The dipole moment μ_y of anthranilic acid from density matrices under an energy cap

Anthranilic acid, C₇H₇NO₂, has the SMILES Nc1ccccc1C(=O)O, whose order numbers its heavy atoms. It is held planar, with these (y, z) in Å: N1 (−2.17, −0.46), C2 (−0.97, 0.18), C3 (−0.93, 1.60), C4 (0.28, 2.28), C5 (1.50, 1.59), C6 (1.48, 0.20), C7 (0.27, −0.52), C8 (0.28, −1.99), O9 (−0.70, −2.72), O10 (1.53, −2.53), H on N1 (−2.18, −1.47), H on N1 (−3.03, 0.06), H on O10 (1.39, −3.49). The other hydrogens lie on the outer bisectors, with C–H = 1.09 Å. Ĥ is the Coulomb Hamiltonian of 8 of its 12 valence π electrons (64 electrons in all are frozen) in 8 orbitals: π₃² π₄² π₅² π₆² of Hartree–Fock (RHF) in 6-31G, and the 4 virtual π combinations closest to the STO-3G space. Its rounded integrals define a finite-basis problem, not the continuum one. Energies are in mEh, with totals counted from E(RHF) = −473.165 Eh. The Fock levels are π₃ −484 (49% on O9), π₄ −450 (40% on N1), π₅ −355 (30% on C7), π₆ −294 (28% on C5), π₇ 155 (25% on C8), π₈ 240 (30% on C2), π₉ 295 (32% on C8) and π₁₀ 461. Percentages are uncertified weights of orbitals on atoms and, below, of vectors in excitations i → a of the RHF determinant (only the largest are listed).

ψ is the lowest of 1764 ¹A′ states (in Cs), and A is the dipole moment μ_y, Σqy over all charges q, about the centre of nuclear charge (in D). Operators are projected on these states. Enclose ⟨A⟩ in ψ by semidefinite programs over the 1108 elements of the one- and two-electron density matrices, given the electron number N, the spin S and an upper bound U on the energy. Bounds are rounded outwards. Widths are taken from the printed bounds; other table entries, intermediate steps and diagnostics use unrounded values.

The one-electron matrix of A has the rounded eigenvalues −7.05, −6.11, −3.04, −1.17, 0.76, 2.18, 4.74, 8.54, and the frozen electrons add −3.38. Filling the unrounded ones from either end with 4 pairs gives A₋ = −38.2 ≤ A ≤ A₊ = 29.1. Shell by shell, RHF gives −3.377 (frozen electrons) − 2×0.835 (π₃) + 2×1.685 (π₄) − 2×0.479 (π₅) + 2×1.154 (π₆) ≈ −0.33. Every state has ⟨O†O⟩ ≥ 0 for O ~ aa (D), a†a† (Q) and a†a (G), and ⟨O†O + OO†⟩ ≥ 0 for aaa (T1). For O ~ a†a that keep its spin and spatial symmetry, the eigenstate ψ also obeys 28 Brillouin equations ⟨[Ĥ, O]⟩ = 0 (B) and, being the lowest, stability, ⟨[O†, [Ĥ, O]]⟩ ≥ 0 (St). So ⟨A⟩ lies between the extremes of A over all density matrices that pass these tests and have ⟨Ĥ⟩ ≤ U; no gap is needed. With U = −59.58, from full CI, verified dual solutions give these intervals, whose widths are in units of 0.130, the distance from RHF's −0.328 to the uncertified true −0.458:
conditions | largest block | seconds | energy ≥ | ⟨A⟩ | width
D and occupations ≤ 2 | 36 | 1.3 | −1713 | [−35.1, 27.8] | 480
DQ | 36 | 1.5 | −383 | [−10.8, 6.5] | 130
DQG | 64 | 3.8 | −71 | [−3.0, 1.7] | 36
DQG + B | 64 | 3.3 | −71 | [−1.5, 0.3] | 14
DQG + T1 | 168 | 9.7 | −62.6 | [−1.7, 0.7] | 18
DQG + T1 + B | 168 | 8.3 | −62.6 | [−0.88, −0.13] | 5.8

B removes 62% of the DQG width. It cannot raise the energy bound, since the relaxed set is closed under orbital rotations. T1 takes the distance from that bound to U from 11.42 to 3.02, for which a square-root law predicts a width of 4.7×√(3.02/11.42) ≈ 2.4; it is 2.4. Keeping occupations between 0 and 2, DQG + B gives [−2.0, 0.7] without D, [−1.9, 0.4] without Q and [−9.7, 4.0] without G.

On states of this N and S, with the squares O†O sorted by O's spin, the DQG certificates read, with rounded multipliers, A + 3.0 ⪰ 0.107(U − Ĥ) + squares, whose mean in ψ includes 46% from singlet G, 22% from triplet G and 13% from singlet D; and 1.7 − A ⪰ 0.103(U − Ĥ) + squares, whose mean in ψ includes 48% from singlet G, 24% from triplet G and 13% from singlet D. DQG's extreme one-electron density matrices (uncertified) differ most in:
element | of A | at the minimum | in ψ | at the maximum
π₆–π₇ | 2.48 | −0.127 | 0.010 | 0.122
π₆–π₈ | 2.02 | −0.061 | 0.029 | 0.095
π₆–π₉ | 2.18 | −0.062 | −0.0005 | 0.066
π₅–π₈ | 2.61 | −0.063 | 0.001 | 0.055
The minimum has |⟨[Ĥ, O]⟩| = 92 for the rotation of π₅ into π₈, and a violated doublet T1 condition, led by a(π₅) a(π₅) a(π₉). The maximum has |⟨[Ĥ, O]⟩| = 95 for the rotation of π₅ into π₈, and a violated doublet T1 condition, led by a(π₅) a(π₅) a(π₉).

Looser caps give these intervals, beside the extremes over genuine states under the same cap:
cap U | all ¹A′ states (uncertified) | DQG | DQG + B | DQG + B + St
none | – | [−38.2, 29.1] | [−31.2, 21.8] | [−18.1, 11.4]
0 (RHF) | [−5.9, 4.7] | [−6.6, 5.2] | [−3.4, 1.6] | [−3.4, 1.6]
−56.0 (CISD) | [−1.8, 0.8] | [−3.3, 2.1] | [−1.7, 0.4] | [−1.7, 0.4]
−59.58 (full CI) | [−0.497, −0.420] | [−3.0, 1.7] | [−1.5, 0.3] | [−1.5, 0.3]

Under the RHF and CISD caps, DQG + B gives a narrower interval than perfect knowledge of which density matrices belong to states would. With no cap, B and St leave 44% of DQG's interval, and B alone 79%. Every interval contains the RHF value, −0.328, so the direction of the correlation shift is not decided. ⟨A⟩ is negative, as DQG + T1 + B is the first to prove.